Handy–Bessis bounds for the potential 2.4x² − x on 0 < x < 2

A particle is held in 0 < x < 2 by hard walls, where ψ = 0. It has H = p² + V, with V = 2.4x² − x and ħ = 2m = 1. Bound the lowest level, E₀.

Bounds, including derived ones, are rounded outwards (lower ones down, upper ones up). Widths come from the printed numbers.

The lowest state has no node, so μₜ = ∫xᵗψ dx are the moments of a positive measure. For a test function h, (H − E)h = R with
  R = −h″ + (2.4x² − x − E)h.
At E = E₀, ∫Rψ dx = −σ₋h(0) − σ₊h(2), where σ₋ = |ψ′| at x = 0 and σ₊ = |ψ′| at x = 2. Taking h = xᵗ gives
  2.4μₜ₊₂ − μₜ₊₁ − Eμₜ − t(t − 1)μₜ₋₂ + σ₋δₜ₀ + σ₊·2ᵗ = 0
With μ₀ = 1, in terms of E, μ₁, μ₂ and μ₃,
  σ₊ = 0.5Eμ₁ + 0.5μ₂ − 1.2μ₃
  σ₋ = E + μ₁ − 0.5Eμ₁ − 2.9μ₂ + 1.2μ₃
  μ₄ = (10 − 10Eμ₁ − 10μ₂ + 5Eμ₂ + 29μ₃)/12
  μ₅ = (50 + 360μ₁ − 290Eμ₁ − 290μ₂ + 25Eμ₂ + 721μ₃ + 60Eμ₃)/144

Their Hankel matrix must be positive, also when weighted by 2x − x². For instance,
  μ₂μ₄ − μ₃² = (10μ₂ − 10Eμ₁μ₂ − 10μ₂² + 5Eμ₂² + 29μ₂μ₃ − 12μ₃²)/12 ≥ 0
Where that fails, some h has R > 0 and is not negative at a wall, which the integral above forbids at E₀. At E = 2,
  h = −x² + 2x + 0.2
  h″ = −2
  R = −2.4x⁴ + 5.8x³ + 0.48x² − 4.2x + 1.6
R is positive for 0 < x < 2, with minimum 0.18 at x ≈ 0.551. As h > 0 too, the local energy E + R/h exceeds E, and E₀ > 2 (Barta).
At E = 3.8,
  h = −x⁶ + 21x⁴ − 46x³ − 0.4x² + 48.8x + 0.1
  h″ = −30x⁴ + 252x² − 276x − 0.8
  R = −2.4x⁸ + x⁷ + 54.2x⁶ − 131.4x⁵ − 4.76x⁴ + 292.32x³ − 299.04x² + 90.46x + 0.42
R is positive for 0 < x < 2, with minimum 0.067 at x ≈ 0.819. Also h > 0, so E₀ > 3.8.
At E = 5,
  h = −x⁴ + 3x³ − 0.3x² − 3.4x + 0.02
  h″ = −12x² + 18x − 0.6
  R = −2.4x⁶ + 8.2x⁵ + 1.28x⁴ − 22.86x³ + 16.948x² − 1.02x + 0.5
R is positive for 0 < x < 2, with minimum 0.050 at x ≈ 1.24. Here h(0) = 0.02 and h(2) = 0.02, and h changes sign at x ≈ 0.00588 and 1.87. Kept only where h < 0, so that hR < 0, the test function is a trial state of energy below E, so E₀ < 5.
At E = 4.1,
  h = x⁶ + 100x⁵ − 630x⁴ + 1200x³ − 350x² − 691x + 1
  h″ = 30x⁴ + 2000x³ − 7560x² + 7200x − 700
  R = 2.4x⁸ + 239x⁷ − 1616.1x⁶ + 3100x⁵ + 513x⁴ − 8228.4x³ + 9688.4x² − 4367.9x + 695.9
R is positive for 0 < x < 2, with minimum 4.9 at x ≈ 1.24. Here h(0) = 1 and h(2) = 3, and h changes sign at x ≈ 0.00145 and just inside the wall, so E₀ < 4.1.
The table has the best bounds found as more moments are used, each with an exactly checked h. Diagonalization guides the search for E. The interval's width is relative to the first excitation energy, E₁ − E₀ ≈ 8.05.

moments up to | matrix size | E₀ | width | seconds
x² | 2 | ≥ −0.2 | — | 0.03
x⁴ | 3 | ≥ 2.6 | — | 0.04
x⁶ | 4 | [3.0, 4.9] | 0.24 | 0.04
x⁸ | 5 | [3.84, 4.06] | 0.027 | 0.04
x¹⁰ | 6 | [3.938, 3.955] | 0.0021 | 0.05
x¹² | 7 | [3.94581, 3.94650] | 8.6×10⁻⁵ | 0.06
x¹⁴ | 8 | [3.946171, 3.946198] | 3.4×10⁻⁶ | 0.08
x¹⁶ | 9 | [3.94618319, 3.94618370] | 6.3×10⁻⁸ | 0.09

With moments up to x⁸: without the matrix weighted by 2x − x², only E₀ ≥ 0.8 is found.

Let E* be the lowest level for V = 1.2x² − x. With test functions h,
  R = −h″ + (1.2x² − x − E)h
  1.2μₜ₊₂ − μₜ₊₁ − Eμₜ − t(t − 1)μₜ₋₂ + σ₋δₜ₀ + σ₊·2ᵗ = 0
  σ₊ = 0.5Eμ₁ + 0.5μ₂ − 0.6μ₃
  σ₋ = E + μ₁ − 0.5Eμ₁ − 1.7μ₂ + 0.6μ₃
  μ₄ = (10 − 10Eμ₁ − 10μ₂ + 5Eμ₂ + 17μ₃)/6
At E = 2.2,
  h = x⁴ − 30x² + 52x + 0.2
  h″ = 12x² − 60
  R = 1.2x⁶ − x⁵ − 38.2x⁴ + 92.4x³ + 2.24x² − 114.6x + 59.56
R is positive for 0 < x < 2, with minimum 0.53 at x ≈ 0.875. Also h > 0, so E* > 2.2.
At E = 3.2,
  h = −x⁴ + 3.4x³ − 0.6x² − 4.4x + 0.04
  h″ = −12x² + 20.4x − 1.2
  R = −1.2x⁶ + 5.08x⁵ − 0.92x⁴ − 15.56x³ + 18.368x² − 6.36x + 1.072
R is positive for 0 < x < 2, with minimum 0.10 at x ≈ 1.29. Here h(0) = 0.04 and h(2) = 0.04, and h changes sign at x ≈ 0.00908 and 1.98, so E* < 3.2.
Moments up to x¹⁶ put E* in [2.78974230, 2.78974244], and E* − E₀ in [−1.15644140, −1.15644075].